How small can Bk¹⁰⁺ be?

The berkelium ion Bk¹⁰⁺ has 87 electrons and a fixed nucleus, with H = Σᵢ(−½∇ᵢ² − 97/rᵢ) + W (continuum, nonrelativistic, atomic units), where W sums 1/rᵢⱼ over 3741 pairs. What do bounds on energies prove about ⟨Σrᵢ⟩, ⟨Σrᵢ²⟩ and ⟨Σ1/rᵢ²⟩ in an exact ground state, of energy E?

Bounds are rounded outwards (lower ones down, upper ones up), as are the two percentages that pin ⟨Σ1/rᵢ²⟩. The gap and percentages come from the printed numbers.

The Hartree–Fock determinant [Xe] 4f¹⁴ 5d¹⁰ 5f⁷ 6s² ⁸S° gives E ≤ −29074. So for an observable A and any number t, a lower bound L on H + tA gives, in the ground state, t⟨A⟩ ≥ L − E ≥ L + 29074. Smearing the 87 electrons to Gaussians of width s lowers their repulsion, and their difference from a screening charge (charges q shaped like exp(−r²/a²)) has a positive Coulomb energy. Dropping that square gives Onsager's inequality W ≥ Σᵢu(rᵢ) − D, with u(r) = maxₛ[Σq erf(r/√(a² + s²))/r − 1/(√(2π)s)] and D = ΣΣqq′/√(π(a² + a′²)). That leaves independent electrons, whose lowest levels we add up. At t = 0, (q, a) = (3.4, 0.021), (14.2, 0.075), (35.5, 0.23), (33.1, 0.65) gives D ≤ 10719.84 (the unrounded sum of self-energies near 220, 1073, 2186, 672 and cross terms near 699, 590, 195, 2351, 811, 1923). At a few radii, with one term for each Gaussian and the smeared electron's self-energy last, adding the terms as rounded:

r | best s | u(r) | screened charge 97 − ru
0.01 | 0.011 | 153 + 210 + 174 + 57 − 36 = 558 | 91.4
0.03 | 0.016 | 101 + 199 + 173 + 57 − 25 = 505 | 81.9
0.1 | 0.035 | 34.0 + 129.6 + 162.1 + 56.9 − 11.4 = 371.2 | 59.9
0.3 | 0.082 | 11.3 + 47.3 + 108.6 + 53.3 − 4.9 = 215.6 | 32.3
1 | 0.30 | 3.40 + 14.20 + 35.49 + 31.50 − 1.33 = 83.26 | 13.7
3 | 1.2 | 1.13 + 4.73 + 11.83 + 11.01 − 0.33 = 28.37 | 11.9

Lower bounds on the filled levels of −½∇² − 97/r + u are 1s² −4161.38, 2s² −740.38, 2p⁶ −719.93, 3s² −196.55, 3p⁶ −185.97, 3d¹⁰ −165.61, 4s² −56.10, 4p⁶ −51.01, 4d¹⁰ −41.31, 4f¹⁴ −27.83, 5s² −17.17, 5p⁶ −15.07, 5d¹⁰ −11.29, 6s² −6.99, 5f⁷ −6.70, so E ≥ −18807.64 − 10719.84 ≥ −29528. That gap, 454 or 1.6% of the upper bound's size, gets divided by t, so t can't be small, while a large t distorts the atom.

The virial theorem puts the kinetic energy at T ≤ 29528. Hardy's inequality gives ⟨Σ1/rᵢ²⟩ ≤ 8T ≤ 236224. Filling oscillator shells, 2 × 1.5 + 6 × 2.5 + 12 × 3.5 + 20 × 4.5 + 30 × 5.5 + 17 × 6.5 = 425.5, gives ⟨Σrᵢ²⟩ ≥ 425.5²/2T ≥ 3.0. Filling hydrogenic ones gives ⟨Σ1/rᵢ⟩ ≤ 2√((2/2 + 8/8 + 18/18 + 32/32 + 27/50)T) ≤ 733, so ⟨Σrᵢ⟩ ≥ 87²/733 ≥ 10.3. Adding tA to the one-electron potential, and refitting the screening, gives, around the best t:

A | t | L | ⟨A⟩
Σ1/rᵢ² | −0.015 | −30335 | ≤ 84067
Σ1/rᵢ² | −0.03 | −31267 | ≤ 73100
Σ1/rᵢ² | −0.07 | −34777 | ≤ 81472
Σ1/rᵢ² | 0.03 | −28180 | ≥ 29800
Σ1/rᵢ² | 0.07 | −26759 | ≥ 33071
Σ1/rᵢ² | 0.15 | −24658 | ≥ 29440
Σrᵢ | 70 | −27441 | ≥ 23.3
Σrᵢ | 150 | −25373 | ≥ 24.6
Σrᵢ | 300 | −21901 | ≥ 23.9
Σrᵢ² | 70 | −28470 | ≥ 8.6
Σrᵢ² | 150 | −27582 | ≥ 9.9
Σrᵢ² | 300 | −26238 | ≥ 9.4

With the term 150r², (q, a) = (2.3, 0.017), (9.1, 0.055), (25.1, 0.15), (50.5, 0.37) gives D ≤ 12927.60 and, per electron, the lower bounds 1s² −4115.00, 2s² −697.51, 2p⁶ −676.60, 3s² −156.99, 3p⁶ −146.20, 3d¹⁰ −125.34, 4s² −14.78, 4p⁶ −9.73, 4d¹⁰ −0.27, 4f¹⁴ 12.36, 5s² 44.63, 5p⁶ 47.14, 5d¹⁰ 51.51, 5f⁹ 56.15, so H + tA ≥ −14654.25 − 12927.60 ≥ −27582. Hence ⟨Σrᵢ²⟩ ≥ (−27582 + 29074)/150 ≥ 9.9. Compared with t = 0, this filling has 2 more in 5f, with 2 fewer in 6s.

With the term 150r, (q, a) = (2.4, 0.017), (9.2, 0.056), (26.5, 0.15), (48.9, 0.37) gives D ≤ 13179.86 and, per electron, the lower bounds 1s² −4103.49, 2s² −681.47, 2p⁶ −661.61, 3s² −133.10, 3p⁶ −122.97, 3d¹⁰ −103.64, 4s² 17.46, 4p⁶ 22.26, 4d¹⁰ 31.17, 4f¹⁴ 42.83, 5s² 78.73, 5p⁶ 81.13, 5d¹⁰ 85.31, 5f⁹ 89.97, so H + tA ≥ −12193.13 − 13179.86 ≥ −25373. Hence ⟨Σrᵢ⟩ ≥ (−25373 + 29074)/150 ≥ 24.6.

The term −0.03/r² lowers the effective l of s states to √(¼ − 0.06) − ½ = −0.064. Then (q, a) = (3.3, 0.019), (13.6, 0.071), (35.2, 0.22), (34.3, 0.64) gives D ≤ 10897.39 and, per electron, the lower bounds 1s² −4808.62, 2s² −806.57, 2p⁶ −735.21, 3s² −210.85, 3p⁶ −188.41, 3d¹⁰ −165.72, 4s² −59.84, 4p⁶ −51.45, 4d¹⁰ −41.11, 4f¹⁴ −27.32, 5s² −18.02, 5p⁶ −15.01, 5d¹⁰ −11.07, 6s² −7.11, 5f⁷ −6.46, so H + tA ≥ −20369.20 − 10897.39 ≥ −31267. Hence ⟨Σ1/rᵢ²⟩ ≤ (−31267 + 29074)/(−0.03) ≤ 73100.

For comparison, per electron in the determinant's (not canonical) orbitals:

subshell | ⟨1/r²⟩ | ⟨r⟩ | ⟨r²⟩
1s | 18638 | 0.0156 | 0.000324
2s | 2123 | 0.0650 | 0.00495
2p | 710 | 0.0548 | 0.00363
3s | 503 | 0.161 | 0.0296
3p | 169 | 0.153 | 0.0269
3d | 99.1 | 0.132 | 0.0202
4s | 140 | 0.340 | 0.130
4p | 46.8 | 0.339 | 0.130
4d | 26.5 | 0.333 | 0.127
4f | 16.6 | 0.316 | 0.116
5s | 37.6 | 0.690 | 0.531
5p | 12.2 | 0.718 | 0.576
5d | 6.28 | 0.781 | 0.687
5f | 2.92 | 0.959 | 1.06
6s | 8.95 | 1.41 | 2.21
sum over all 87 | 50101 | 36.5 | 27.6

So ⟨Σ1/rᵢ²⟩, of which 1s supplies 74%, is pinned between 66% and 146% of the determinant's value. The bound on ⟨Σrᵢ⟩ reaches 67% (from T alone, 28%), and that on ⟨Σrᵢ²⟩, of which 5f supplies 27%, reaches 36% (from T alone, 11%). Neither gets an upper bound, since for t < 0 the energy is unbounded below.